A one-dimensional cluster A₂BC with contact forces

The real line holds two bosons A of mass 5, one particle B of mass 3 and one particle C of mass 2. H = Σpᵢ²/2mᵢ + Σgᵢⱼδ(xᵢ − xⱼ) over six pairs (ħ = 1), where g(AA) = −4, g(AB) = −4, g(AC) = −1 and g(BC) = 0. Is A₂BC stable, and where is the bottom E of its spectrum?

Decimal bounds, including those on the margin of stability, are rounded outwards (lower ones down, upper ones up). Percentages come from the printed bounds.

A pair of reduced mass μ has the cusp exp(−κ|x|), with κ = −μg: κ(AA) = 4 × 5/2 = 10, κ(AB) = 4 × 15/8 = 15/2, κ(AC) = 1 × 10/7 = 10/7 and κ(BC) = 0 × 6/5 = 0. So A₂ is bound at −½ × 10 × 4 = −20, AB is bound at −½ × 15/2 × 4 = −15 and AC is bound at −½ × 10/7 × 1 = −5/7.

Hall–Post: the internal kinetic energy is the sum of the pairs' relative ones with weights (mᵢ + mⱼ)/15, and each weight divides that pair's energy. That gives E ≥ −20/(2/3) − 2 × 15/(8/15) − 2 × (5/7)/(7/15) = −17505/196 ≥ −89.3113.

Barta: E is at least the least Hψ/ψ of any positive ψ. The product ψ of the six cusps cancels every δ, and decays in each gap at the rate a = Σκ of the pairs spanning it. With vᵢ = −∂ᵢ ln ψ/mᵢ, the six orderings up to reflection have
ordering | a | v | Hψ/ψ = −Σ½mv² | probability
AABC | 265/14, 125/7, 20/7 | −53/14, 3/14, 5, 10/7 | −14045/392 − 45/392 − 75/2 − 100/49 = −14795/196 | 0.2742
AACB | 265/14, 125/7, 15 | −53/14, 3/14, 10/7, 5 | −14045/392 − 45/392 − 100/49 − 75/2 = −14795/196 | 0.0522
ABAC | 265/14, 265/14, 20/7 | −53/14, 0, 45/14, 10/7 | −14045/392 − 10125/392 − 100/49 = −12485/196 | 0.2587
ABCA | 265/14, 265/14, 265/14 | −53/14, 0, 0, 53/14 | −14045/392 − 14045/392 = −14045/196 | 0.0391
ACAB | 265/14, 265/14, 15 | −53/14, 0, 11/14, 5 | −14045/392 − 605/392 − 75/2 = −14675/196 | 0.0493
BAAC | 15, 265/14, 20/7 | −5, −11/14, 45/14, 10/7 | −75/2 − 605/392 − 10125/392 − 100/49 = −13115/196 | 0.3265
The least value, in AABC and AACB, proves E ≥ −14795/196 ≥ −75.4847. The probabilities go as 1/Πa, and averaging with their unrounded values gives E ≤ −232405/3346 ≤ −69.4575.

The v need not be a gradient. Squaring ∂ᵢ + mᵢvᵢ proves E ≥ −max Σ½mv² whenever the separation speeds of two neighbours, before and after their exchange, add up to at least −2g: 8 for AA, 8 for AB, 2 for AC and 0 for BC. The optimum rounds to this, with v reversed and negated in mirror images.
ordering | v | Σ½mv²
AABC | −3.7, 0.3, 4.68, 1.5 | 69.5536
AACB | −3.7, 0.3, 1.5, 4.68 | 69.5536
ABAC | −3.91, −0.25, 3.37, 1.72 | 69.66465
ABCA | −3.76, 0.05, 0.05, 3.7 | 69.57525
ACAB | −3.6, −0.09, 0.71, 4.9 | 69.68335
BAAC | −5.14, −0.8, 3.2, 1.69 | 69.6855
In BAAC, for instance, BA has 4.34 + 3.66 = 8 with ABAC, AA has 2 × 4 = 8 and AC has −1.51 + 3.51 = 2 with BACA. Hence E ≥ −69.6855.

For an upper bound, let the rate in a gap depend freely on the two groups that it separates: a = 18.9 for A–ABC, 15.1 for B–A₂C, 3.2 for C–A₂B, 17.5 for A₂–BC and 19.4 for AB–AC.
ordering | probability, rounded to sum to 1 | v | Σ½mv² | contacts Σga
AABC | 0.2788 | −3.78, 0.28, 143/30, 1.6 | 72.56 | −75.6 − 70 = −145.6
AACB | 0.0591 | −3.78, 0.28, 1.2, 151/30 | 75.36 | −75.6 − 17.5 = −93.1
ABAC | 0.2515 | −3.78, −1/6, 3.24, 1.6 | 64.57 | −75.6 − 77.6 − 3.2 = −156.4
ABCA | 0.0426 | −3.78, −1/6, 0.25, 3.78 | 71.55 | −75.6 − 18.9 = −94.5
ACAB | 0.0533 | −3.78, −0.25, 0.86, 151/30 | 75.63 | −18.9 − 19.4 − 60.4 = −98.7
BAAC | 0.3147 | −151/30, −0.86, 3.24, 1.6 | 68.65 | −60.4 − 77.6 − 3.2 = −141.2
The unrounded entries give E ≤ −69.5477, and sums of 3, 8 and 24 such functions, with identical particles told apart and then symmetrized, give −69.5620, −69.5758 and −69.5784 (0.77 s).

Against E ≤ −69.5784, relative gaps are 28% for Hall–Post, 8.5% for Barta and 0.073% for the unrounded v, whose bound is −69.6293 (20 ms). Uncertified, the optimum's multipliers (and the trial state) give probability 0.307 (0.310) to BAAC, 0.288 (0.282) to AABC and 0.242 (0.249) to ABAC, the trial state's three likeliest orderings, while ⟨δ⟩ is 12.41 (12.45) for AA, 10.47 (10.44) for AB, 2.91 (2.88) for AC and 2.56 (2.60) for BC.

The same bound on the fragments gives thresholds of at least −66.5508 for C + A₂B, at least −22.8849 for B + A₂C, −20 for A₂ + BC, at least −15.7953 for A + ABC and −110/7 for AB + AC. So A₂BC is stable, by at least 3.0276, or about 4.4% of |E|.